Nine impenetrable particles of unequal masses

Point particles of masses 1, 2, 6, 2, 3, 3, 6, 2 and 3 keep that order in a hard box of length 1. H = −Σ(1/mᵢ)∂ᵢ², and ψ vanishes at every contact, so this is a billiard in a 9-simplex. Bound its ground energy E, in units of π².

Bounds are rounded outwards (lower ones down, upper ones up). Percentages come from the printed bounds.

Equal masses m are free fermions with E = 285/m, and adding mass lowers E, so 95/2 ≤ E ≤ 285.

Let s₀, …, s₉ be the gaps. Their product φ is positive, and its local energy Hφ/φ, whose minimum is a lower bound (Barta), is 2/(s₀s₁) + 1/(s₁s₂) + 1/(3s₂s₃) + 1/(s₃s₄) + 2/(3s₄s₅) + 2/(3s₅s₆) + 1/(3s₆s₇) + 1/(s₇s₈) + 2/(3s₈s₉). Apply AM–GM with the weights (8, 5, 2, 6, 4, 5, 2, 5, 5)/42. The resulting monomial is least at s = (8, 13, 7, 8, 10, 9, 7, 7, 10, 5)/84, so π²E ≥ 8×42³/(5⁵·7²¹·8²⁴·9⁹·10³⁰·12¹⁴·13¹³·15¹⁰)^(1/42), or E ≥ 71.35.

Dropping the kinetic energy of every (k + 1)-th particle turns it into a wall that may stand anywhere. A block between walls costs e/length², and by Hölder the blocks together cost at least (Σ∛e)³. Unequal blocks are triangles and tetrahedra, certified by finite elements. Their e and all cube roots are rounded down.

k | frozen particles | blocks' masses and e | cost
1 | 1, 3, 5, 7, 9 | (2) 1/2; (2) 1/2; (3) 1/3; (2) 1/2 | (0.793 + 0.793 + 0.693 + 0.793)³ ≥ 28.99
1 | 2, 4, 6, 8 | (1) 1; (6) 1/6; (3) 1/3; (6) 1/6; (3) 1/3 | (1 + 0.550 + 0.693 + 0.550 + 0.693)³ ≥ 42.36
2 | 1, 4, 7 | (2, 6) 1.555; (3, 3) 5/3; (2, 3) 2.062 | (1.158 + 1.185 + 1.272)³ ≥ 47.24
2 | 2, 5, 8 | (1) 1; (6, 2) 1.555; (3, 6) 1.214; (3) 1/3 | (1 + 1.158 + 1.066 + 0.693)³ ≥ 60.09
2 | 3, 6, 9 | (1, 2) 3.643; (2, 3) 2.062; (6, 2) 1.555 | (1.538 + 1.272 + 1.158)³ ≥ 62.47
3 | 1, 5, 9 | (2, 6, 2) 5.418; (3, 6, 2) 4.622 | (1.756 + 1.665)³ ≥ 40.03
3 | 2, 6 | (1) 1; (6, 2, 3) 4.358; (6, 2, 3) 4.358 | (1 + 1.633 + 1.633)³ ≥ 77.63
3 | 3, 7 | (1, 2) 3.643; (2, 3, 3) 5.427; (2, 3) 2.062 | (1.538 + 1.757 + 1.272)³ ≥ 95.25
3 | 4, 8 | (1, 2, 6) 6.832; (3, 3, 6) 3.752; (3) 1/3 | (1.897 + 1.553 + 0.693)³ ≥ 71.11

Each particle moves in k of its k + 1 rows, so E ≥ 28.99 + 42.36 ≥ 71.35, E ≥ (47.24 + 60.09 + 62.47)/2 ≥ 84.90 and E ≥ (40.03 + 77.63 + 95.25 + 71.11)/3 ≥ 94.67. From above, try Πsᵃ, with a power a for each gap.

gap | adjacent Σ1/m | a | Σ(1/m)/(2a − 1) | mean s
s₀ | 1 | 7/4 | 2/5 | 4.5/40.5 = 0.111
s₁ | 1 + 1/2 = 3/2 | 2 | 1/2 | 5/40.5 = 0.123
s₂ | 1/2 + 1/6 = 2/3 | 3/2 | 1/3 | 4/40.5 = 0.099
s₃ | 1/6 + 1/2 = 2/3 | 3/2 | 1/3 | 4/40.5 = 0.099
s₄ | 1/2 + 1/3 = 5/6 | 3/2 | 5/12 | 4/40.5 = 0.099
s₅ | 1/3 + 1/3 = 2/3 | 3/2 | 1/3 | 4/40.5 = 0.099
s₆ | 1/3 + 1/6 = 1/2 | 5/4 | 1/3 | 3.5/40.5 = 0.086
s₇ | 1/6 + 1/2 = 2/3 | 3/2 | 1/3 | 4/40.5 = 0.099
s₈ | 1/2 + 1/3 = 5/6 | 3/2 | 5/12 | 4/40.5 = 0.099
s₉ | 1/3 | 5/4 | 2/9 | 3.5/40.5 = 0.086

With Σ(2a + 1) = 40.5 and the fourth column's sum, Dirichlet's integral gives π²E ≤ 39.5×38.5×(163/45)/4. A polynomial factor improves on it:

degree | terms | E ≤ | excess over 95.25 | time
0 | 1 | 139.6 | 47% | 5 ms
1 | 10 | 138.7 | 46% | 5 ms
2 | 55 | 127.6 | 34% | 9 ms
3 | 220 | 125.1 | 31% | 60 ms

So 95.25 ≤ E ≤ 125.1, where the lower bound is the cost of freezing particles 3 and 7, since each row is a bound by itself. The last trial state has the mean gaps (0.110, 0.127, 0.098, 0.098, 0.104, 0.098, 0.088, 0.097, 0.103, 0.077).